The Ising ferromagnet in a field on a three-dimensional net with coordination 3, 4, 5 and 6, from its Lee–Yang zeros

The infinite net has sites A to E in each cell (r₁,r₂,r₃). The bonds are A–B, A–C, A–C(0,0,−1), B–D, B–D(0,0,−1), B–E, B–E(0,0,−1), C–D, C–E(0,−1,0), D–E(−1,0,0), E–E(1,0,0) and their translates, where a bare letter means cell 0. Relative to all spins up, each bond of unlike spins has weight u = e^(−2βJ) = 1/2, and each down spin z = e^(−2βh) = 1/2. Bound p = lim (ln Z)/N per site.

Bounds are rounded outwards (lower ones down, upper ones up), and the table's gaps come from the printed numbers.

By Lee and Yang all zeros lie at z = e^(iθ), so p is the mean of g(x) = ½ ln(1/4 + (1/2)x) over x = 2 − 2cos θ in [0, 4], and g's derivatives alternate in sign. The cluster expansion p = Σ bₖzᵏ gives cₖ = ⟨cos kθ⟩ = −k bₖ, and then ⟨x⟩ = 2 − 2c₁, ⟨x²⟩ = 6 − 8c₁ + 2c₂, and so on.

A cell has one site of coordination 3, two sites of coordination 4, one site of coordination 5 and one site of coordination 6, eleven bonds, no triangles and five four-rings. Expanding the density of down spins on Weitz's tree of self-avoiding walks gives, per cell of five sites:
5b₁ = u³ + 2u⁴ + u⁵ + u⁶, so c₁ = −19/320
5b₂ = 2u⁵ + (3/2)u⁶ − u⁸ − (3/2)u¹⁰ − 2u¹¹ − (3/2)u¹², so c₂ ≈ −0.03169
5b₃ = u⁶ + 3u⁷ − (11/3)u⁹ − u¹⁰ + 3u¹¹ − (13/3)u¹² − 7u¹³ − 3u¹⁴ − (5/3)u¹⁵ + 5u¹⁶ + 7u¹⁷ + (10/3)u¹⁸, so c₃ ≈ −0.01823
5b₄ = 5u⁸ + 2u⁹ − 9u¹⁰ − 8u¹¹ + (47/4)u¹² + 18u¹³ − 21u¹⁴ − 34u¹⁵ − (25/2)u¹⁶ + 2u¹⁷ + 34u¹⁸ + 40u¹⁹ + (93/4)u²⁰ + 6u²¹ − 24u²² − 26u²³ − (35/4)u²⁴, so c₄ ≈ −0.01083
5b₅ = 3u⁹ + 9u¹⁰ − 9u¹¹ − 29u¹² + 5u¹³ + 83u¹⁴ + (146/5)u¹⁵ − 148u¹⁶ − 117u¹⁷ − 8u¹⁸ + 24u¹⁹ + (897/5)u²⁰ + 245u²¹ + 107u²² − 52u²³ − 203u²⁴ − (1114/5)u²⁵ − 136u²⁶ − 4u²⁷ + 121u²⁸ + 99u²⁹ + (126/5)u³⁰, so c₅ ≈ −0.006893
The next cₖ are about −0.00489, −0.00377, −0.00308, −0.00257.

For k = 0, 1, …, the moments mₖ = ⟨xᵏ⟩ begin 1, 339/160, 13131/2048, 351231/16384, then about 75.1454, 270.770. The means of (4 − x)xᵏ begin 301/160, 21129/10240, 68961/16384, then about 10.6043, 29.8117. These means, and the rules and series below, use the unrounded cₖ.

A Gauss, Radau or Lobatto rule replaces the spectrum by a few weighted nodes with the same moments up to order K, fixing none, one or both ends of x's range as nodes. The others are the roots of a polynomial that is orthogonal under the weight which vanishes at those ends. The rule integrates a Hermite interpolant of g, whose remainder has one sign, so rules with a node at 0 give lower bounds and the others upper bounds.
K = 1: Lobatto gives (301/640) g(0) + (339/640) g(4) ≈ −0.3260 + 0.2148, so p ≥ −0.112.
   Gauss gives g(339/160), so p ≤ 0.135.
K = 2: Radau gives 0.2998 g(0) + 0.7002 g(3.026) ≈ −0.2078 + 0.1985, so p ≥ −0.010.
   Radau gives 0.6480 g(1.097) + 0.3520 g(4) ≈ −0.073 + 0.143, so p ≤ 0.070.
K = 3: Lobatto gives 0.21743 g(0) + 0.51605 g(2.040) + 0.26652 g(4) ≈ −0.151 + 0.062 + 0.108, so p ≥ 0.019.
   Gauss, from the roots of x² − 4.085x + 2.243, gives 0.4725 g(0.6537) + 0.5275 g(3.431) ≈ −0.1300 + 0.1782, so p ≤ 0.049.
K = 4: Radau, from the roots of x² − 5.048x + 5.158, gives 0.16948 g(0) + 0.40505 g(1.423) + 0.42547 g(3.625) ≈ −0.1175 − 0.0080 + 0.1540, so p ≥ 0.028.
   Radau, from the roots of x² − 3.07712x + 1.13766, gives 0.3684 g(0.4297) + 0.41837 g(2.6474) + 0.2132 g(4) ≈ −0.1411 + 0.0949 + 0.0864, so p ≤ 0.041.

Gaps are relative to the last row's midpoint, p ≈ 0.0346.
K | p ≥ | p ≤ | gap/p
5 | 0.0321 | 0.0370 | 14%
6 | 0.0335 | 0.0357 | 6.4%
7 | 0.03418 | 0.03509 | 2.6%
8 | 0.03443 | 0.03484 | 1.2%
9 | 0.03454 | 0.03473 | 0.55%
These rules and 9 exact moments took 4 s. Up to K = 2 the lower rules don't beat the trivial p ≥ 0. The cluster expansion begins with about 0.02969 + 0.003961 + 0.0007596 + 0.0001692 ≈ 0.03458. Over a range of z, until the bounds grow wide, K = 8 gives:
z | p ≥ | p ≤
1/10 | 0.006102 | 0.006103
1/4 | 0.015940 | 0.015942
1/2 | 0.03443 | 0.03484

The magnetization is M = ⟨(3/4)/(1/4 + (1/2)x)⟩. That function's derivatives have the opposite signs, so the K = 9 rules swap sides and give 0.9164 ≤ M ≤ 0.9200. Using only |cₖ| ≤ 1 beyond order 9 would leave a gap of 0.00036 in p, 1.9 times the one in the row K = 9.